Testing a local energy checked on a grid for a quartic double well

A particle on the line has H = −d²/dx² + V with V = x⁴/4 − x³ + x²/4 (ħ²/2m = 1). E₀ is its lowest energy. Let C be the least value of Hξ/ξ at x = −1, 0 and 1, where ξ > 0 has −ξ′/ξ = x²/2. Prove or refute the claim E₀ ≥ C.

Bounds are rounded outwards (lower ones down, upper ones up). Gaps and percentages come from the rounded numbers as printed.

The local energy is x⁴/4 − x³ + x²/4 + x − x⁴/4 = −x³ + x²/4 + x, with the values
  x = −1: 1 + 1/4 − 1 = 1/4
  x = 0: 0
  x = 1: −1 + 1/4 + 1 = 1/4
so C = 0. But at x = 3 it is −27 + 9/4 + 3 = −87/4, which is lower, so Barta's inequality with ξ does not give C.

Take ψ = φ = e^(−3(x − 5/2)²/4), so that ψ′/φ = 15/4 − 3x/2. Averaging over the normalized φ², x is Gaussian with mean 5/2 and variance 1/3, so ⟨x⟩ = 5/2, ⟨x²⟩ = 79/12, ⟨x³⟩ = 145/8 and ⟨x⁴⟩ = 2491/48. Then
  kinetic = ⟨9x²/4 − 45x/4 + 225/16⟩ = 237/16 − 225/8 + 225/16 = 3/4
  potential = ⟨x⁴/4 − x³ + x²/4⟩ = 2491/192 − 145/8 + 79/48 = −673/192
and E₀ ≤ 3/4 − 673/192 = −529/192 < −2.75. That is less than C, so the claim is false.

A valid lower bound. For real W(x), integrating ‖ψ′ + Wψ‖² by parts gives H = A†A + U, with A = d/dx + W and U = V + W′ − W². As A†A ≥ 0, E₀ ≥ inf U, and a number lies under U if the difference can be written with no negative term. With W = bx² + a, U = (1/4 − b²)x⁴ − x³ + (1/4 − 2ab)x² + 2bx − a², and inf U is largest near a = −1.79 and b = 0.256. For W = x²/4 − 7/4,
  W′ = x/2 and W² = x⁴/16 − 7x²/8 + 49/16
  U = 3x⁴/16 − x³ + 9x²/8 + x/2 − 49/16
  U + 53/16 = 3x⁴/16 − x³ + 9x²/8 + x/2 + 1/4 = (3/16)(x² − 8x/3 − 2/3)² + (1/24)(x − 2)² ≥ 0
so E₀ ≥ −53/16 > −3.32.

So −3.32 ≤ E₀ ≤ −2.75, a gap of 32% of the zero-point energy (1.80). Numerically (uncertified) E₀ ≈ −2.825. On the same scale the lower bound misses it by 28%, and the upper by 4.2%. C = 0 lies above the numerical E₀ by 157% of that scale.